Barta bounds for the even (0,2) level of charges 3 and 1 in a plane at R = 5

An electron in ℝ² has H = −½Δ − 3/r_A − 1/r_B in atomic units, with A and B fixed 5 apart. With ξ = (r_A+r_B)/5 and η = (r_B−r_A)/5, the even (0,2) state is f(ξ)g(η), where f has no node and g has 2 nodes. We enclose its energy E without any integral.

Bounds are rounded outwards (lower ones down, upper ones up). Gaps come from the printed bounds.

For E = −(2/25)p², 2r_Ar_B(H−E) acts on fg as the sum of
X = −(ξ²−1)∂² − ξ∂ + p²(ξ²−1) − 20ξ and Y = −(1−η²)∂² + η∂ + p²(1−η²) − 10η.
X's lowest eigenvalue α and Y's third β grow with p and cancel at this level, so α + β ≥ 0 at some p proves E ≥ −(2/25)p². Barta's inequality, applied between the nodes, keeps them within the ranges of Xf/f and Yg/g for trial functions with the right numbers of nodes. These ratios have poles unless Xf and Yg vanish at the nodes.

From below, take p = 5.3, t = (ξ−1)/(ξ+1) in [0,1), and f = (ξ+1)^(1.3868) e^(−5.3ξ)h(t). Then Xf/f has the term (10.6×1.8868 − 20)ξ ≥ 0.00008, and the rest is −15.3935 − 1.2298t − [t(1−t)²h″ + (0.5 − 20.4264t − 1.2736t²)h′]/h. Put h = exp(∫v dt) with v = 0.0602. That makes the rest
−15.4236 − 0.0038t + 0.0839t² − 0.0036t³,
whose turning and end values are −15.4236 at t = 0, −15.4236 at 0.02 and −15.3471 at 1. Adding the ξ term's 0.00008, α ≥ −15.424.
Put g = (η+0.7988)(η−0.9512)exp(∫v dη) with v = ℓ + (η+0.7988)(η−0.9512)(−1.9981 + 0.7332η), where ℓ ≈ 1.7299 + 2.8317η has the least degree that makes Yg vanish at −0.7988 and 0.9512. Then Yg/g = 28.09 − 10η − 28.09η² − (1−η²)(13.1289 + 12.5347η − 4.8541η² − 6.1202η³ + 8.2335η⁴ − 3.0939η⁵ + 0.5376η⁶) + η(3.2480 + 2.5791η − 2.1098η² + 0.7332η³) − (−1.3293 − 15.9984η − 9.0031η² + 8.2159η³ − 2.9328η⁴), the last bracket coming from differentiating the factor (η+0.7988)(η−0.9512). That is
16.2903 − 3.2882η + 1.4754η² + 8.3292η³ − 9.4216η⁴ − 3.0264η⁵ + 7.6959η⁶ − 3.0939η⁷ + 0.5376η⁸,
whose turning and end values are 17.6568 at η = −1, 15.4689 at −0.82, 17.1561 at −0.36, 15.4696 at 0.53, 15.4796 at 0.72, 15.4708 at 0.89 and 15.4983 at 1. So β ≥ 15.468, α + β ≥ 0.044, and E ≥ −(2/25)(5.3)² ≥ −2.248. Here and below, coefficients are shown rounded, but each step and value uses the exact ones.

From above, take p = 5.1, and f = (ξ+1)^(1.46) e^(−5.1ξ)h(t). Then Xf/f has the term (10.2×1.96 − 20)ξ ≤ −0.008, and the rest is −15.622 − 1.402t − [t(1−t)²h″ + (0.5 − 19.48t − 1.42t²)h′]/h. Put h = exp(∫v dt) with v = 0.07. That makes the rest
−15.657 − 0.043t + 0.109t² − 0.005t³,
whose turning and end values are −15.657 at t = 0, −15.661 at 0.20 and −15.596 at 1. Adding the ξ term's −0.008, α ≤ −15.60.
Put g = (η+0.5)(η−0.95)exp(∫v dη) with v = ℓ + (η+0.5)(η−0.95)(−2.24 − 0.27η), where ℓ ≈ 1.676 + 2.638η has the least degree that makes Yg vanish at −0.5 and 0.95. Then Yg/g = 26.01 − 10η − 26.01η² − (1−η²)(11.280 + 16.445η + 1.831η² − 17.473η³ + 2.450η⁴ + 1.144η⁵ + 0.073η⁶) + η(2.740 + 3.775η − 2.119η² − 0.27η³) − (0.980 − 17.794η − 13.650η² + 8.717η³ + 1.08η⁴)
= 13.750 − 5.912η + 0.864η² + 23.083η³ − 1.969η⁴ − 18.617η⁵ + 2.377η⁶ + 1.144η⁷ + 0.073η⁸,
whose turning and end values are 15.396 at η = −1, 12.903 at −0.80, 15.018 at −0.32, 12.618 at 0.30, 15.540 at 0.87 and 14.792 at 1. So β ≤ 15.55, α + β ≤ −0.05, and E ≤ −(2/25)(5.1)² ≤ −2.08.

At p = 5.3, α's floor −15.424 becomes −16.63 without the coefficient 0.0602. At p = 5.3, β's floor 15.468 becomes 15.39 with the node −0.7988 at −0.8488, 14.58 with the node −0.7988 at −0.7488, 2.39 with the node 0.9512 at 0.9012, 13.35 without the coefficient −1.9981 and 14.27 without the coefficient 0.7332. Without (ξ+1)^(1.3868), Xf/f would fall like −14.7ξ and give no bound.

Tuning p, the nodes and the polynomials in the two exponents, of the listed degrees in t and η, gives these bounds on E. It starts from a fit to the finite-difference results below. The slack is how far the floors lie under α and β at the true p.
degrees | lower | upper | gap/(−E) | slack under α, β | time
0, 2 | −3.01 | −1.67 | 60% | 1, 1 | 0.2 s
0, 3 | −2.42 | −2.13 | 13% | 1, 0.1 | 0.2 s
1, 4 | −2.241 | −2.143 | 4.4% | 9×10⁻⁵, 0.02 | 0.2 s
1, 5 | −2.238 | −2.221 | 0.76% | 9×10⁻⁵, 0.005 | 0.2 s
2, 6 | −2.2381 | −2.2343 | 0.17% | 5×10⁻⁶, 0.008 | 0.6 s
3, 8 | −2.23700 | −2.23675 | 0.011% | <10⁻⁶, 0.0006 | 0.2 s
4, 10 | −2.236927 | −2.236834 | 0.0042% | <10⁻⁶, 0.0003 | 0.5 s

Finite differences, uncertified, give E ≈ −2.23688 and α = −β ≈ −15.44, with g vanishing at η ≈ −0.688 and 0.951.